Is there a gap in a qutrit chain with the moves 02 ↔ 20 and 12 ↔ 21?

Each site of an infinite chain has the states |0⟩, |1⟩, |2⟩, and H = Σhᵢ, where hᵢ acts on 2 consecutive sites as 3P₁ + 3P₂ + P₃, with orthogonal projectors on
P₁: |02⟩ − 2|20⟩
P₂: |12⟩ − 3|21⟩
P₃: the span of |10⟩, |11⟩
Bound Δ, the infimum of the positive spectrum over all finite defects and domain walls between zero-energy states.

All bounds are rounded outwards (lower ones down, upper ones up). The percentage width comes from the printed bounds.

The moves conserve the counts N(1) and N(2). Up to period 3, the repeating patterns on which no term acts are 0 and 2.

Upper bounds. H maps a finite defect in such patterns only to other shapes and positions of it, and any positive level among these is at least Δ (z is the Bloch phase per step, tried at ±1). A search of hundreds of defects for low levels gave these examples:
- …222 1 222… only hops, in steps of 1. On it 10H = 30 − 9z − 9z⁻¹. At z = 1 this is 6/5.
- …000 1 000… cannot move. On it H = 1.
- …000 2 000… only hops, in steps of 1. On it 5H = 15 − 6z − 6z⁻¹. At z = 1 this is 3/5.
- …000 10 222… reaches more than 1000 shapes. Keeping 3, 10, 40, 200, 1000 of them, always adding the narrowest neighbour (widths up to 3, 5, 7, 9, 11), and minimizing ⟨H²⟩/⟨H⟩, which ignores zero modes, gives Δ ≤ 1.28, 0.792, 0.630, 0.595, 0.582.

On 3 sites, h₁+h₂ splits the strings on which it acts into connected classes:
002 020 200 (and 1 more with this spectrum): [[3,−6,0], [−6,15,−6], [0,−6,12]]/5, eigenvalues 0, 9/5, 21/5
010 (and 3 more with this spectrum): 1
012 021 201: [[3,−9,0], [−9,33,−12], [0,−12,24]]/10, characteristic polynomial x(50x² − 300x + 369), eigenvalues 0, (30 − 9√2)/10, (30 + 9√2)/10
102 120 210: [[16,−12,0], [−12,27,−9], [0,−9,37]]/10, characteristic polynomial 50x³ − 400x² + 899x − 468, eigenvalues 0.744, 2.87, 4.39
110 (and 1 more with this spectrum): 2
112 121 211: [[13,−9,0], [−9,30,−9], [0,−9,37]]/10, characteristic polynomial 100x³ − 800x² + 1819x − 1038, eigenvalues 0.863, 2.73, 4.41
122 212 221: [[3,−9,0], [−9,30,−9], [0,−9,27]]/10, eigenvalues 0, 21/10, 39/10

A short certificate, checked exactly, is M = {h₁,h₂} + ΣᵢΣ_P aᵢ(P) g(P) Pᵢ ≥ 0, where h = Σg(P) P:
projector | g | a₁, a₂ | g − Σa
P₁ | 3 | 36/35, 7/5 | 4/7
P₂ | 3 | 1/2, 27/14 | 4/7
P₃ | 1 | 3/7, 0 | 4/7
The anticommutators have total weight 1 at distance 1, as in H², and farther terms commute and have products ≥ 0. So the translates of M add up to at most H² − (4/7)H, and Δ ≥ 4/7. On each class of connected states on which a term acts, M is
002 020 200 (and 1 more with this spectrum): [[147,−420,252], [−420,1200,−720], [252,−720,432]]/175, eigenvalues 0 (×2), 10.2
010 (and 1 more with this spectrum): 0
012 021 201: [[405,−1593,756], [−1593,6345,−3132], [756,−3132,1728]]/700, eigenvalues 0, 0.226, 11.9
100 (and 1 more with this spectrum): 3/7
102 120 210: [[1728,−2268,756], [−2268,3465,−2457], [756,−2457,4725]]/700, eigenvalues 0, 3.64, 10.5
110 (and 1 more with this spectrum): 17/7
112 121 211: [[1125,−2034,567], [−2034,4884,−2646], [567,−2646,4725]]/700, eigenvalues 0.210, 3.74, 11.4
122 212 221: [[105,−504,567], [−504,2484,−2916], [567,−2916,3645]]/700, eigenvalues 0, 0.144, 8.76

Lower bounds. Let εₘ be the least nonzero level of m consecutive terms with open ends. Terms more than 1 apart commute, so their products are ≥ 0, and ‖h‖ ≤ 3. Squaring the block and adding its translates, as Knabe did, then gives Δ ≥ (mεₘ − 3)/(m − 1). Gosset and Mozgunov's weights j(m + 1 − j) on the terms give (ε₇ − 1/4) at m = 7. More flexibly, a semidefinite program makes Σᵢⱼhᵢhⱼ/(m − |i − j|) − γΣhᵢ/m + Y⊗1 − 1⊗Y ≥ 0 on the block, where Y acts on the excited states of m − 1 terms, within each class of strings that they connect. Over all translates Y cancels and only distant products are missing, so H² ≥ γH and Δ ≥ γ.
m | largest matrix | εₘ ≥ | in the class of | Knabe | Gosset–Mozgunov | unknowns in Y | γ | seconds
2 | 3 | 0.7439 | 102 | none | none | 4 | 0.571 | 0.05
3 | 6 | 0.6582 | 1022 | none | none | 30 | 0.571 | 0.1
4 | 10 | 0.6206 | 10222 | none | 0.0245 | 170 | 0.571 | 0.3
5 | 20 | 0.6013 | 102222 | 0.00162 | 0.188 | 900 | 0.571 | 1
6 | 35 | 0.5905 | 1022222 | 0.1086 | 0.279 | – | not run | 0.2
7 | 70 | 0.5840 | 10222222 | 0.181 | 0.334 | – | not run | 0.6

What mattered at m = 5. Each version of that inequality is limited by a worst block state (uncertified), whose products at distance 0, 1, … add up to about the best γ, in units of its energy. With Y = 0 it has 36, 25, 22, 13, 4% of its energy on successive terms, whereas Y forces equal shares.
version | % of its energy in the leading parts of h | products by distance | γ
Y = 0 | P₁: 59, P₃: 41, the rest: <1 | 2.188, −1.914, 0.0001, ≈0, ≈0 | 0.274
no products beyond distance 1 | P₁: 54, P₃: 46 | 2.071, −1.500 | 0.571
full | P₁: 54, P₃: 46 | 2.071, −1.500, ≈0, ≈0, ≈0 | 0.571

So 4/7 ≤ Δ ≤ 0.582, a width of 1.8% of the upper bound.